Completing the square for a Coulomb-plus-linear potential in two dimensions

(a) A particle in two dimensions has H = −∇² + V with V = 4r − 4/r (ħ²/2m = 1). E₀ is its lowest energy with angular momentum ℓ = 1. Bound E₀ from below by factorizing H, and from above by a trial state.
(b) As in (a), with V = 4r − 6/r.
(c) As in (a), with V = 4r − 10/r.

Bounds are rounded outwards (lower ones down, upper ones up). Gaps, and the percentages by which bounds miss, come from the rounded numbers as printed.

(a) Writing ψ = re^(iθ)f(r) makes f a radial function in 4 dimensions, with ∇²f = f″ + 3f′/r and weight r³.

For real W(r), integrating ‖f′ + Wf‖² by parts gives H = A†A + U, with A = d/dr + W and U = V + div W − W², where div W = W′ + 3W/r (it is enough to treat f that vanish near r = 0). As A†A ≥ 0, E₀ ≥ inf U, and a number lies under U if the difference can be written with no negative term.

With W = a, U = 4r − a² + (3a − 4)/r, and inf U is largest near a = 2.05. For W = 2,
  div W = 6/r and W² = 4
  U = 4r − 4 + 2/r
  r(U − 8/5) = 4r² − 28r/5 + 2 = 4(r − 7/10)² + 1/25 ≥ 0
so E₀ ≥ 8/5 = 1.6.

Upper bound. The mean energy of any trial state is at least E₀. The state f = e^(−ar) has ⟨rⁿ⁺¹⟩/⟨rⁿ⟩ = (n + 4)/(2a), and kinetic energy a². So ⟨H⟩ = a² + 8/a − 8a/3, which has a minimum near a = 2.18, and a = 2 gives E₀ ≤ 4 + 4 − 16/3 = 8/3 < 2.67.

A more flexible state does better. Take f = (1 + 3r)φ with φ = e^(−3r), so that f′/φ = −9r. Averaging over the normalized φ², ⟨rⁿ⁺¹⟩/⟨rⁿ⟩ = (n + 4)/6, so ⟨1/r⟩ = 2, ⟨r⟩ = 2/3, ⟨r²⟩ = 5/9 and ⟨r³⟩ = 5/9. Then
  norm = ⟨9r² + 6r + 1⟩ = 5 + 4 + 1 = 10
  kinetic = ⟨81r²⟩ = 45
  potential = ⟨36r³ + 24r² − 32r − 24 − 4/r⟩ = 20 + 40/3 − 64/3 − 24 − 8 = −20
and E₀ ≤ (45 − 20)/10 = 5/2 = 2.5.

So 1.60 ≤ E₀ ≤ 2.50, a gap of 20% of the kinetic energy (4.61). Numerically (uncertified) E₀ ≈ 2.487. On the same scale the lower bound misses it by 19%, and the upper bounds 2.67 and 2.50 by 4.0% and 0.28%. In the numerical state, ⟨A†A⟩ makes up 12% of E₀ − 8/5 and ⟨U − 8/5⟩ the other 88%.

(b) With W = a, U = 4r − a² + (3a − 6)/r, and inf U is largest near a = 2.49. For W = 5/2,
  div W = 15/(2r) and W² = 25/4
  U = 4r − 25/4 + 3/(2r)
  r(U + 11/8) = 4r² − 39r/8 + 3/2 = 4(r − 39/64)² + 15/1024 ≥ 0
so E₀ ≥ −11/8 = −1.375.

Upper bound. The state f = e^(−ar) has ⟨rⁿ⁺¹⟩/⟨rⁿ⟩ = (n + 4)/(2a), and kinetic energy a². So ⟨H⟩ = a² + 8/a − 4a, which has a minimum near a = 2.59, and a = 5/2 gives E₀ ≤ 25/4 + 16/5 − 10 = −11/20 = −0.55.

A more flexible state does better. Take f = (1 + 5r/3)φ with φ = e^(−10r/3), so that f′/φ = −50r/9 − 5/3. Averaging over the normalized φ², ⟨rⁿ⁺¹⟩/⟨rⁿ⟩ = 3(n + 4)/20, so ⟨1/r⟩ = 20/9, ⟨r⟩ = 3/5, ⟨r²⟩ = 9/20 and ⟨r³⟩ = 81/200. Then
  norm = ⟨25r²/9 + 10r/3 + 1⟩ = 5/4 + 2 + 1 = 17/4
  kinetic = ⟨2500r²/81 + 500r/27 + 25/9⟩ = 125/9 + 100/9 + 25/9 = 250/9
  potential = ⟨100r³/9 + 40r²/3 − 38r/3 − 20 − 6/r⟩ = 9/2 + 6 − 38/5 − 20 − 40/3 = −913/30
and E₀ ≤ (250/9 − 913/30)/(17/4) = −478/765 < −0.6248.

So −1.3750 ≤ E₀ ≤ −0.6248, a gap of 11% of the kinetic energy (6.63). Numerically (uncertified) E₀ ≈ −0.63095. On the same scale the lower bound misses it by 11%, and the upper bounds −0.5500 and −0.6248 by 1.2% and 0.093%. In the numerical state, ⟨A†A⟩ makes up 8% of E₀ + 11/8 and ⟨U + 11/8⟩ the other 92%.

(c) With W = a, U = 4r − a² + (3a − 10)/r, and inf U is largest near a = 3.57. For W = 7/2,
  div W = 21/(2r) and W² = 49/4
  U = 4r − 49/4 + 1/(2r)
  r(U + 189/20) = 4r² − 14r/5 + 1/2 = 4(r − 7/20)² + 1/100 ≥ 0
so E₀ ≥ −189/20 = −9.45.

Upper bound. The state f = e^(−ar) has ⟨rⁿ⁺¹⟩/⟨rⁿ⟩ = (n + 4)/(2a), and kinetic energy a². So ⟨H⟩ = a² + 8/a − 20a/3, which has a minimum near a = 3.64, and a = 11/3 gives E₀ ≤ 121/9 + 24/11 − 220/9 = −97/11 < −8.818.

So −9.450 ≤ E₀ ≤ −8.818, a gap of 4.8% of the kinetic energy (13.2). Numerically (uncertified) E₀ ≈ −8.8396. On the same scale the lower bound misses it by 4.6%, and the upper by 0.16%. In the numerical state, ⟨A†A⟩ makes up 6% of E₀ + 189/20 and ⟨U + 189/20⟩ the other 94%.